Error bounds on the dipole moment μ_z of BaS

BaS has a bond of 2.53 Å, with z pointing from Ba to S. Ĥ is the Coulomb Hamiltonian of 8 electrons (18 more are frozen) in 9 orbitals: 6σ² 7σ² 3π⁴ of Hartree–Fock (RHF) in def2-TZVP (whose core potential replaces a further 46 electrons, not counted in the labels), and the span of their 5 most occupied MP2 natural virtuals. Its rounded integrals define a finite-basis problem, not the continuum one. Energies are in mEh, with totals counted from E(RHF) = −422.681 Eh. The Fock levels are 6σ −695, 7σ −245, 3π −243, 4π 348, 8σ 381 and 1δ 683. Percentages are uncertified weights of vectors in excitations i → a of the RHF determinant (only the largest are listed).

ψ is the lowest of 1380 ¹A₁ states (in C₂v), and A is the dipole moment μ_z, Σqz over all charges q, about the centre of nuclear charge (in D). Operators are projected on these states. Enclose ⟨A⟩ in ψ from the means E, a and standard deviations σ, Δ of Ĥ, A in trial states φ: Ritz vectors in the Hartree–Fock determinant's Krylov spaces. A sharp floor under the second level may be used. Bounds are rounded outwards. Widths are taken from the printed bounds; other table entries, intermediate steps and diagnostics use unrounded values.

As an exception, ratios quoted in the text come from the printed numbers. Bounds on sin θ and the margin after ± are rounded up, and the worst-case cos θ down.

The one-electron matrix of A has the rounded eigenvalues −12.12, −10.04 (×2), −9.09 (×2), −5.9, −3.08 (×2), 2.37, and the frozen electrons add 47.43. Filling the unrounded ones from either end with 4 pairs gives A₋ = −35.2 ≤ A ≤ A₊ = 28.1. Shell by shell, RHF gives 47.434 (frozen electrons) − 2×6.949 (6σ) − 2×7.229 (7σ) − 4×8.030 (3π) ≈ −13.04. The determinant's Δ² = 2×4.98² (7σ → 8σ) + 4×3.16² (3π → 4π) + 2×0.982² (6σ → 8σ) ≈ 9.56², and its σ² = 340² is 27% 3π² → 1δ², 22% 7σ 3π → 4π 8σ and 19% 3π² → 4π². The second ¹A₁ level (95% 3π → 4π), rounded down, is β = 243. A verified Cholesky factorization of Ĥ − β plus a rank-one term proves that only ψ lies below it (this step needs the whole matrix, and is not timed below).

Write ψ = φ cos θ + χ sin θ, with χ ⊥ φ. Any admixture of levels above β adds to the spread of φ's energy, so (Temple, Eckart) tan θ ≤ σ/(β − E), which for Krylov 2 is 118.7/(243 + 79.4): at worst, sin θ = 0.3456 and cos θ = 0.9383. If B ⪰ 0 has mean b in φ, Cauchy–Schwarz gives ⟨B⟩ ≥ ⟨ψ|B|φ⟩²/b ≥ (b cos θ − Δ sin θ)²/b for a positive bracket (Weinhold). Here a = −12.80 and Δ = 8.147. For B = A + 35.2 the bracket is 22.40×0.9383 − 8.147×0.3456 = 18.20, so ⟨A⟩ ≥ −35.2 + 18.20²/22.40 ≈ −20.5. For B = 28.1 − A the bracket is 40.90×0.9383 − 8.147×0.3456 = 35.56, so ⟨A⟩ ≤ 28.1 − 35.56²/40.90 ≈ −2.8. Without Δ, the bound a ± (A₊ − A₋) sin θ = −12.80 ± 21.9 is 2.5 times as wide.

The same steps for each trial state, with the milliseconds taken to find it, give:
φ | dimension | ms | E | σ | a | Δ | sin θ ≤ | lower | upper
RHF | 1 | <0.1 | 0.0 | 340 | −13.04 | 9.56 | 0.814 | −34.1 | 21.8
Krylov 2 | 2 | 5 | −79.4 | 119 | −12.80 | 8.15 | 0.346 | −20.5 | −2.8
Krylov 4 | 4 | 8 | −87.0 | 22.6 | −12.59 | 7.71 | 0.0684 | −13.8 | −11.3
Krylov 6 | 6 | 12 | −87.3 | 7.95 | −12.51 | 7.71 | 0.0241 | −12.90 | −12.11
Krylov 8 | 8 | 16 | −87.4 | 1.99 | −12.47 | 7.74 | 0.00603 | −12.57 | −12.37
Krylov 12 | 12 | 23 | −87.4 | 0.316 | −12.463 | 7.74 | 0.000957 | −12.478 | −12.447
Krylov 16 | 16 | 30 | −87.4 | 0.0177 | −12.4635 | 7.74 | 5.36×10⁻⁵ | −12.4643 | −12.4626

The RHF value, −13.04193, is first excluded by Krylov 6, and Krylov 16 proves that correlation in this space raises ⟨A⟩ by 0.5776 to 0.5794 D. ⟨A⟩ is negative, as Krylov 2 is the first to prove, so that the S end is the negative one. The width at Krylov 16 is 0.29% of 0.578, the distance from RHF's −13.042 to the uncertified true −12.464.

Diagonalization (uncertified) gives E₀ = −87.38 and ⟨A⟩ = −12.46355, and locates the slack. For some of the trial states, the table compares the bound on sin θ that an exact E₀ would allow with the true value, and then shows what the error χ is made of and how much it changes ⟨A⟩:
φ | E − E₀ | Eckart's √((E − E₀)/(β − E₀)) | true sin θ | χ | unsigned cosine of χ and (A − a)φ | linear term, sin 2θ ⟨χ, Aφ⟩ | ⟨A⟩ − a
Krylov 2 | 8.0 | 0.16 | 0.079 | 53% doubles | 0.24 | 0.31 | 0.33
Krylov 4 | 0.35 | 0.033 | 0.021 | 54% doubles | 0.39 | 0.13 | 0.13
Krylov 6 | 0.044 | 0.012 | 0.0079 | 54% singles | 0.38 | 0.047 | 0.047
Krylov 8 | 0.0039 | 0.0035 | 0.0028 | 81% singles | 0.23 | 0.010 | 0.010
Krylov 12 | 7.7×10⁻⁵ | 0.00049 | 0.00032 | 47% singles | 0.20 | −0.0010 | −0.0010

At Krylov 4, the bound on sin θ is 3.3 times the truth: it allows for an error only 330 above E₀, while the root-mean-square excitation is 1070.

With Krylov 16's sin θ ≤ 5.36×10⁻⁵, other observables are bounded too:
observable | range | RHF | a | Δ | lower | upper
quadrupole moment Θ_zz, ½Σq(3z² − r²) over all charges q, about the centre of nuclear charge (in ea₀²) | [−48.6, 38.8] | −13.7838 | −13.2435 | 11.8 | −13.2449 | −13.2422
kinetic energy, ½Σp² over the 8 active electrons (in Eh) | [6.1, 20.6] | 12.745 | 12.75748 | 2.00 | 12.75726 | 12.75770

Varying Ba–S, with new orbitals, Krylov 16 gives:
Ba–S | β − E | σ | sin θ ≤ | range | a | Δ | lower | upper
2.20 Å | 391 | 0.0109 | 2.78×10⁻⁵ | [−36.9, 25.3] | −9.00582 | 7.87 | −9.00626 | −9.00538
2.53 Å | 330 | 0.0177 | 5.36×10⁻⁵ | [−35.2, 28.1] | −12.4635 | 7.74 | −12.4643 | −12.4626
3.40 Å | 150 | 0.812 | 0.00541 | [−38, 39.7] | −14.88 | 9.42 | −14.98 | −14.77
4.00 Å | 131 | 1.81 | 0.0139 | [−44.1, 29.6] | −14.20 | 7.53 | −14.42 | −13.98

So ⟨A⟩ is lower at 3.40 Å than at any other value shown.